4 bosons with linear attraction and Coulomb repulsion in 3D

In the 3D continuum (ħ = 1), 4 bosons have H = Σ pᵢ²/2 + Σ (1/(4rᵢⱼ) + rᵢⱼ), with 6 pairs. Bound the lowest energy E at zero total momentum.

Final and intermediate bounds are rounded outwards (lower ones down, upper ones up), with their coefficients rounded in the safe direction. Gaps come from the printed numbers.

1. Hall and Post's identity. At zero total momentum Σ pᵢ² = Σ (pᵢ − pⱼ)²/4, so H is 1/2 of a sum over pairs of h = −∇² + 1/(2r) + 2r.

2. A Coulomb envelope. Positive powers of r are convex in 1/r, so they lie above their tangents, and −∇² − g/r ≥ −g²/(2ℓ + 2)² at angular momentum ℓ.
Touching at r = 1.1, h ≥ −∇² + 4.4 − 1.92/r ≥ 4.4 − 1.92²/4 = 3.4784.
So E ≥ 3·3.4784 ≥ 10.435.

3. Local energies. If φu > 0 and Q = r(h − ε)(φu)/φ ≥ 0, then h ≥ ε at that angular momentum, by Barta's inequality. The polynomial u is the series solution of Q = 0, cut off and rounded down.
ε = 3.8, φ = exp(−1.4r): Q = −ru″ − (2 − 2.8r)u′ + (3.3 − 5.76r + 2r²)u.
Then u = 1 + 1.65r gives Q ≥ 4.305r − 7.504r² + 3.3r³ ≥ 0, as 7.504² ≤ 4·4.305·3.3.
ε = 3.99, φ = exp(−1.9r): Q = −ru″ − (2 − 3.8r)u′ + (4.3 − 7.6r + 2r²)u.
Then u = 1 + 2.15r + 1.63r² gives Q ≥ 0.035r + 5.057r² − 8.088r³ + 3.26r⁴ ≥ 0, as 8.088² ≤ 4·5.057·3.26.
ε = 4.09, φ = exp(−2.3r): Q = −ru″ − (2 − 4.6r)u′ + (5.1 − 9.38r + 2r²)u.
Then u = 1 + 2.55r + 2.55r² + 1.21r³ gives Q ≥ 0.055r + 0.026r² + 4.05r³ − 6.250r⁴ + 2.42r⁵ ≥ 0, as 6.250² ≤ 4·4.05·2.42.
ε = 4.14, φ = exp(−2.7r): Q = −ru″ − (2 − 5.4r)u′ + (5.9 − 11.43r + 2r²)u.
Then u = 1 + 2.95r + 3.65r² + 2.43r³ + 0.894r⁴ gives Q ≥ 0.005r + 0.0765r² + 0.0035r³ + 4.110r⁴ − 5.359r⁵ + 1.788r⁶ ≥ 0, as 5.359² ≤ 4·4.110·1.788.
The first polynomial gives E ≥ 3·3.8 = 11.4, and the last E ≥ 3·4.14 = 12.42.

4. A trial state. With all 4 in exp(−r²/2), the relative motion has the oscillator energy 9/2, half of it kinetic, and Σ⟨1/rᵢⱼ⟩ = 6·√(2/π) ≤ 4.7874 and Σ⟨rᵢⱼ⟩ = 6·2√(2/π) ≤ 9.5747.

5. The upper bound. Stretching that state by t gives ⟨H⟩ ≤ 9/(4t²) + 1.1969/t + 9.5747t. At t = 0.83, E ≤ 12.656.

Result: 12.42 ≤ E ≤ 12.656. Relative to the trial state's kinetic energy, (9/4)/0.83² ≈ 3.27, the gaps are 67.9% (Coulomb envelope), 38.4% (first polynomial) and 7.2% (last polynomial). The pair's numerical solution, which guided each ε, would give 12.646 (uncertified).

Second case. 4 bosons have H = Σ pᵢ²/2 + Σ (1/(2rᵢⱼ) + rᵢⱼ), with 6 pairs.

1. Hall and Post's identity. At zero total momentum Σ pᵢ² = Σ (pᵢ − pⱼ)²/4, so H is 1/2 of a sum over pairs of h = −∇² + 1/r + 2r.

2. A Coulomb envelope.
Touching at r = 1.17, h ≥ −∇² + 4.68 − 1.7378/r ≥ 4.68 − 1.7378²/4 ≥ 3.9250.
So E ≥ 3·3.9250 = 11.775.

3. Local energies.
ε = 4.2, φ = exp(−1.3r): Q = −ru″ − (2 − 2.6r)u′ + (3.6 − 5.89r + 2r²)u.
Then u = 1 + 1.8r gives Q ≥ 5.27r − 8.61r² + 3.6r³ ≥ 0, as 8.61² ≤ 4·5.27·3.6.
ε = 4.42, φ = exp(−1.9r): Q = −ru″ − (2 − 3.8r)u′ + (4.8 − 8.03r + 2r²)u.
Then u = 1 + 2.4r + 2.1r² gives Q ≥ 0.01r + 8.76r² − 12.1r³ + 4.2r⁴ ≥ 0, as 12.1² ≤ 4·8.76·4.2.
ε = 4.53, φ = exp(−2.3r): Q = −ru″ − (2 − 4.6r)u′ + (5.6 − 9.82r + 2r²)u.
Then u = 1 + 2.8r + 3.12r² + 1.72r³ gives Q ≥ 0.02r + 0.04r² + 8.329r³ − 10.66r⁴ + 3.44r⁵ ≥ 0, as 10.66² ≤ 4·8.329·3.44.
ε = 4.59, φ = exp(−2.6r): Q = −ru″ − (2 − 5.2r)u′ + (6.2 − 11.35r + 2r²)u.
Then u = 1 + 3.1r + 3.99r² + 2.75r³ + 1.04r⁴ gives Q ≥ 0.05r + 0.049r² + 0.0635r³ + 4.847r⁴ − 6.304r⁵ + 2.08r⁶ ≥ 0, as 6.304² ≤ 4·4.847·2.08.
The first polynomial gives E ≥ 3·4.2 = 12.6, and the last E ≥ 3·4.59 = 13.77.

4. A trial state. As in the last case.

5. The upper bound. Stretching that state by t gives ⟨H⟩ ≤ 9/(4t²) + 2.3937/t + 9.5747t. At t = 0.88, E ≤ 14.052.

Result: 13.77 ≤ E ≤ 14.052. Relative to the trial state's kinetic energy, (9/4)/0.88² ≈ 2.91, the gaps are 78.2% (Coulomb envelope), 49.9% (first polynomial) and 9.7% (last polynomial). The pair's numerical solution would give 14.037 (uncertified).